Partition function of an Ising antiferromagnet on the cuboctahedron

Spins σ = ±1 on sites a to l have H = −ΣJσσ′ over 24 bonds.
J = −1: ab, ad, ae, bc, bf, bh, de, df, dg, ej, fg, fh, gl, hi, hk, ik, jl, kl
J = −2: ac, ci, cj, el, gk, ij
Bound ln Z at kT = 3.

Bounds are rounded outwards (lower ones down, upper ones up), and the gaps between them come from the printed numbers.

As a trial state, keep only the tree ac, ae, bf, cj, de, dg, el, fg, gk, hi, hk. Correlations multiply along it, with t₁ = tanh(1/3) = 0.3215 and t₂ = tanh(2/3) = 0.5828, so the other bonds' J⟨σσ⟩ are: ab via edgf, t₁⁵; ad via e, −t₁²; bc via fgdea, −t₁⁵t₂; bh via fgk, −t₁³t₂; ci via aedgkh, 2t₁⁵t₂²; df via g, −t₁²; ej via ac, t₁t₂²; fh via gk, t₁²t₂; gl via de, t₁²t₂; ij via hkgdeac, −2t₁⁵t₂³; ik via h, −t₁²; jl via cae, −t₁t₂³; kl via gde, −t₁²t₂². Gibbs–Bogoliubov adds (−3t₁² + 2t₁²t₂ + t₁t₂² − t₁³t₂ − t₁²t₂² − t₁t₂³ + t₁⁵ − t₁⁵t₂ + 2t₁⁵t₂² − 2t₁⁵t₂³)/T to 12 ln 2 + 4 ln cosh(2/3) + 7 ln cosh(1/3), so ln Z ≥ 9.464. Retuning the tree's correlations gives 9.478, with hi moving most, to −0.23.

If a random tree contains each bond with probability ρ, then H is the mean of tree models with couplings J/ρ, and convexity bounds ln Z from above. With the three trees
ac, ad, bc, ci, cj, ej, el, fg, gk, hi, kl
ab, ac, ae, cj, dg, el, fh, gk, gl, hk, ij
ac, bf, bh, ci, de, df, el, gk, ij, ik, jl
equally likely, ln Z ≤ 12 ln 2 + 8 ln cosh(1) + 3 ln cosh(2/3) ≤ 12.411. Weighting all spanning trees by Π|J| makes ρ = |J| times the effective resistance: it runs from about 0.38 on ej to about 0.62 on gk. The unrounded values give 12.428.

Any n sites can hold Σρ ≤ n − 1, and within that limit the best ρ evens out |J|/ρ. Taking the densest part each time, and then contracting it, gives ci, cj, ij, with Σ|J| = 6 for two tree bonds; then the rest, with Σ|J| = 24 for nine tree bonds. So ln Z ≤ 12 ln 2 + 2 ln cosh(1) + 9 ln cosh(8/9) ≤ 12.353, whatever the signs.

Splitting Z by the relative signs of some spins merges them into one, which feels the sum of their fields. Each line bounds one branch's ln Z with its own best ρ, after any constant ΣJσσ′/T among the merged spins.
i = j: field −4c − e − h − k − l; −2/3 + 11 ln 2 + ln cosh(4/3) + 9 ln cosh(8/9) ≤ 10.833
i = −j: field e − h − k + l; 2/3 + 11 ln 2 + 10 ln cosh(4/5) ≤ 11.199
i = j = l: field −4c − 3e − g − h − 2k; −1 + 10 ln 2 + ln cosh(4/3) + 2 ln cosh(1) + 6 ln cosh(17/18) ≤ 9.8593
i = j = −l: field −4c + e + g − h; −1/3 + 10 ln 2 + ln cosh(4/3) + 8 ln cosh(19/24) ≤ 9.5875
i = −j = l: field −e − g − h − 2k; 1 + 10 ln 2 + 2 ln cosh(5/6) + 7 ln cosh(16/21) ≤ 10.4190
i = −j = −l: field 3e + g − h; 1/3 + 10 ln 2 + ln cosh(1) + 8 ln cosh(3/4) ≤ 9.7648
i = j = l = k: field −4c − 3e − 3g − 2h; −5/3 + 9 ln 2 + ln cosh(4/3) + 7 ln cosh(1) ≤ 8.31549
i = j = l = −k: field −4c − 3e + g; −1/3 + 9 ln 2 + ln cosh(4/3) + 2 ln cosh(1) + 4 ln cosh(3/4) + ln cosh(2/3) ≤ 8.72047
i = j = −l = k: field −4c + e − g − 2h; −1/3 + 9 ln 2 + ln cosh(4/3) + 7 ln cosh(17/21) ≤ 8.69208
i = j = −l = −k: field −4c + e + 3g; −1/3 + 9 ln 2 + ln cosh(4/3) + ln cosh(1) + 5 ln cosh(4/5) + ln cosh(2/3) ≤ 8.70739
i = −j = l = k: field −e − 3g − 2h; 1/3 + 9 ln 2 + ln cosh(1) + 7 ln cosh(16/21) ≤ 8.86653
i = −j = l = −k: field −e + g; 5/3 + 9 ln 2 + 2 ln cosh(2/3) + 6 ln cosh(11/18) ≤ 9.37684
i = −j = −l = k: field 3e − g − 2h; 1/3 + 9 ln 2 + ln cosh(1) + 7 ln cosh(16/21) ≤ 8.86653
i = −j = −l = −k: field 3e + 3g; 1/3 + 9 ln 2 + 2 ln cosh(1) + 5 ln cosh(11/15) + ln cosh(2/3) ≤ 8.88553
The table sums Z over these branches and those of further splits, giving each its own retuned tree for the lower bound. The spins are picked greedily for the upper bound, in an untimed search. Gaps are relative to ln Z − 12 ln 2, which by enumeration is 1.708.
spins merged | ln Z ≥ | ln Z ≤ | gap | time
ij | 9.656 | 11.726 | 121% | 0.1 s
ijl | 9.722 | 11.346 | 95% | 0.2 s
ijlk | 9.814 | 10.923 | 65% | 0.4 s
ijlkd | 9.900 | 10.831 | 55% | 0.6 s
ijlkde | 9.921 | 10.617 | 41% | 1 s
ijlkdeg | 9.939 | 10.433 | 29% | 2 s
ijlkdegb | 9.967 | 10.359 | 23% | 3 s

Of eight rings of 3 bonds, all are frustrated; of six rings of 4 bonds, none is frustrated. Enumeration gives the levels −12 (×128), −10 (×208), −8 (×244), −6 (×378), … and ln Z = 10.026. Bethe's choice ρ = 1 gives 10.545, which the bounds already show to be too high. At other temperatures, without branching, ln Z is bounded as follows.
T | tree ≥ | exact | reweighted ≤
12 | 8.40 | 8.45 | 8.61
6 | 8.64 | 8.82 | 9.42
3/2 | 12.25 | 13.35 | 20.99
3/4 | 19.61 | 20.97 | 40.71